A trapped electron with 38 nuclei, in a field

An electron spin 1/2 has H = 3000 Sᶻ + Σ A S·I (model values, MHz) with 6 × ³⁹K (I = 3/2, A = 24), 8 × ¹⁹F (I = 1/2, A = 15) and 24 × ³⁵Cl (I = 3/2, A = 12). Bound the lowest energy E at M = Sᶻ + Σ Iᶻ = −59/2, 1/2 and 69/2.

Bounds are rounded outwards (lower ones down, upper ones up), and the pieces' minima and the coefficients in Hψ/ψ are rounded down. Gains and percentages come from the printed bounds.

A star of bonds has no sign problem, so by Perron–Frobenius each group's total spin K is maximal in the lowest state, K = (9, 4, 36). Give each a piece A S·K + βSᶻ − μm, with m = Sᶻ + Kᶻ. These sum to H − μM if Σβ = 3000 + 2μ, and then E ≥ μM + the sum of their minima. Their lower Breit–Rabi levels are −A/4 − μm − ½√(A²(K+½)² + 2Aβm + β²), or AK/2 ± β/2 − μm in the stretched states m = ±(K+½). With μ = 0, β = (1305, 597, 1098) gives E ≥ −762.216 − 329.193 − 766.699 = −1858.108 at every M.

Barta's bound is E ≥ min Hψ/ψ for any ψ > 0, with the off-diagonal elements made negative. View a group as 2K qubits with n up, and take ψ = Π zⁿ. To the diagonal energy, flip-flops add −Σ|A|z(2K − n)/2 with the electron up, and −Σ|A|n/(2z) with it down.

M = −59/2. The basis state Sᶻ = −1/2, Kᶻ = (9, −2, −36) gives E ≤ −(3000 + 24×9 − 15×2 − 12×36)/2 = −1377. With μ = −8.2 the minima are:
  A = 24, β = 913.6, at m = 17/2: −6 + 69.7 − ½√(228² + 372748.8 + 913.6²) ≥ −497.415
  A = 15, β = 524, at m = −7/2: −3.75 − 28.7 − ½√(67.5² − 55020 + 524²) ≥ −269.153
  A = 12, β = 1546, at m = −71/2: −3 − 291.1 − ½√(438² − 1317192 + 1546²) ≥ −856.410
So E ≥ −497.415 − 269.153 − 856.410 + 241.9 = −1381.078. With z = (9.41, 2.85, 1.45), Hψ/ψ is at least:
  electron up, Σn = 19: −1683.96 + 124.92n₁ + 28.875n₂ + 14.7n₃, least at (0, 0, 19): −1404.66
  electron down, Σn = 20: −1146 − 13.276n₁ − 10.132n₂ − 10.138n₃, least at (18, 0, 2): −1405.244
So E ≥ −1405.244 by Barta. Diagonalizing 293 states certifies [−1379.182, −1379.181], with ⟨Kᶻ⟩ ≈ (8.80, −2.49, −35.31).

M = 1/2. The basis state Sᶻ = −1/2, Kᶻ = (9, 4, −12) gives E ≤ −(3000 + 24×9 + 15×4 − 12×12)/2 = −1566. With μ = −6.3 the minima are:
  A = 24, β = 351, at m = 17/2: −6 + 53.55 − ½√(228² + 143208 + 351²) ≥ −234.582
  A = 15, β = 257.4, at m = 5/2: −3.75 + 15.75 − ½√(67.5² + 19305 + 257.4²) ≥ −138.097
  A = 12, β = 2379, at m = −25/2: −3 − 78.75 − ½√(438² − 713700 + 2379²) ≥ −1215.085
So E ≥ −234.582 − 138.097 − 1215.085 − 3.15 = −1590.914. With z = (7.3, 7.3, 7.5), Hψ/ψ is at least:
  electron up, Σn = 49: −4108.8 + 99.6n₁ + 62.25n₂ + 51n₃, least at (0, 0, 49): −1609.8
  electron down, Σn = 50: −1146 − 13.644n₁ − 8.528n₂ − 6.8n₃, least at (18, 8, 24): −1623.016
So E ≥ −1623.016 by Barta. Diagonalizing 342 states certifies [−1584.6931, −1584.6930], with ⟨Kᶻ⟩ ≈ (8.47, 2.76, −10.23).

M = 69/2. The basis state Sᶻ = −1/2, Kᶻ = (9, 4, 22) gives E ≤ −(3000 + 24×9 + 15×4 + 12×22)/2 = −1770. With μ = −5.3 the minima are:
  A = 24, β = 533.4, at m = 17/2: −6 + 45.05 − ½√(228² + 217627.2 + 533.4²) ≥ −333.149
  A = 15, β = 250, at m = 7/2: −3.75 + 18.55 − ½√(67.5² + 26250 + 250²) ≥ −137.931
  A = 12, β = 2206, at m = 45/2: −3 + 119.25 − ½√(438² + 1191240 + 2206²) ≥ −1133.702
So E ≥ −333.149 − 137.931 − 1133.702 − 182.85 = −1787.632. With z = (19.26, 31.41, 39.51), Hψ/ψ is at least:
  electron up, Σn = 83: −21967.08 + 243.12n₁ + 243.075n₂ + 243.06n₃, least at (3, 8, 72): −1792.8
  electron down, Σn = 84: −1146 − 12.624n₁ − 7.739n₂ − 6.152n₃, least at (18, 8, 58): −1791.96
So E ≥ −1792.8 by Barta. Diagonalizing 207 states certifies [−1781.3972, −1781.3971], with ⟨Kᶻ⟩ ≈ (8.81, 3.69, 22.50).

Each bound's distance from the upper end of E's enclosure, relative to that end's gain below the basis state. The last two bounds optimize a log ψ that is quadratic in the n's:
M | gain | pieces | Barta | quadratic, lower | quadratic, upper
−59/2 | 2.181 | 87% | 1195% | −1381.87 (123%) | −1379.130 (2.3%)
1/2 | 18.693 | 33% | 205% | −1588.51 (20%) | −1584.6832 (0.052%)
69/2 | 11.3971 | 55% | 100% | −1783.40 (18%) | −1781.3916 (0.048%)